A one-dimensional cluster ABC with contact forces

The real line holds one particle A of mass 4, one particle B of mass 1 and a fixed centre C. H = Σpᵢ²/2mᵢ + Σgᵢⱼδ(xᵢ − xⱼ) over three pairs (ħ = 1), where g(AB) = −2, g(AC) = −1 and g(BC) = −3. Is ABC stable, and where is the bottom E of its spectrum?

Decimal bounds, including those on the margin of stability, are rounded outwards (lower ones down, upper ones up). Percentages come from the printed bounds.

A pair of reduced mass μ has the cusp exp(−κ|x|), with κ = −μg: κ(AB) = 2 × 4/5 = 8/5, κ(AC) = 1 × 4 = 4 and κ(BC) = 3 × 1 = 3. So AB is bound at −½ × 8/5 × 2 = −8/5, AC is bound at −½ × 4 × 1 = −2 and BC is bound at −½ × 3 × 3 = −9/2.

Share each particle's kinetic energy equally among its attractive pairs (two for A, two for B), which then have reduced masses μ(AB) = 8/5, μ(AC) = 8 and μ(BC) = 2. That gives E ≥ −Σμg²/2 = −81/5 = −16.2000.

Barta: E is at least the least Hψ/ψ of any positive ψ. The product ψ of the three cusps cancels every δ, and decays in each gap at the rate a = Σκ of the pairs spanning it. With vᵢ = −∂ᵢ ln ψ/mᵢ, the three orderings up to reflection have
ordering | a | v | Hψ/ψ = −Σ½mv² | probability
ABC | 28/5, 7 | −7/5, −7/5, 0 | −98/25 − 49/50 = −49/10 | 23/86
ACB | 28/5, 23/5 | −7/5, 0, 23/5 | −98/25 − 529/50 = −29/2 | 35/86
BAC | 23/5, 7 | −23/5, −3/5, 0 | −529/50 − 18/25 = −113/10 | 14/43
The least value, in ACB, proves E ≥ −29/2 = −14.5000. The probabilities go as 1/Πa, and averaging gives E ≤ −4683/430 ≤ −10.8906.

The v need not be a gradient. Squaring ∂ᵢ + mᵢvᵢ proves E ≥ −max Σ½mv² whenever the separation speeds of two neighbours, before and after their exchange, add up to at least −2g: 4 for AB, 2 for AC and 6 for BC. The centre C keeps v = 0. The optimum rounds to this, with v reversed and negated in mirror images.
ordering | v | Σ½mv²
ABC | −2.15, −2.01, 0 | 11.26505
ACB | −1.3, 0, 3.99 | 11.34005
BAC | −4.56, −0.7, 0 | 11.3768
In ACB, for instance, AC has 1.3 + 0.7 = 2 with CAB and CB has 3.99 + 2.01 = 6 with ABC. Hence E ≥ −11.3768.

For an upper bound, let the rate in a gap depend freely on the two groups that it separates: a = 6.1 for A–BC, 4.3 for B–AC and 7.9 for C–AB.
ordering | probability | v | Σ½mv² | contacts Σga
ABC | 0.2350 | −1.525, −1.8, 0 | 6.271 | −12.2 − 23.7 = −35.9
ACB | 0.4317 | −1.525, 0, 4.3 | 13.90 | −6.1 − 12.9 = −19
BAC | 0.3333 | −4.3, −0.9, 0 | 10.87 | −8.6 − 7.9 = −16.5
The unrounded entries give E ≤ −11.0435, and sums of 3, 8 and 24 such functions give −11.0699, −11.1222 and −11.1354 (0.47 s).

Against E ≤ −11.1354, relative gaps are 45% for shared kinetic energy, 30% for Barta and 1.8% for the unrounded v, whose bound is −11.3391 (5 ms). Uncertified, the optimum's multipliers (and the trial state) give probability 0.480 (0.452) to ACB, 0.340 (0.329) to BAC and 0.180 (0.219) to ABC, while ⟨δ⟩ is 3.10 (2.94) for AB, 5.00 (5.21) for AC and 3.82 (3.73) for BC.

Thresholds are −9/2 for A + BC, −2 for B + AC and −8/5 for C + AB. So ABC is stable, by at least 6.6354 and at most 6.8391, against A + BC.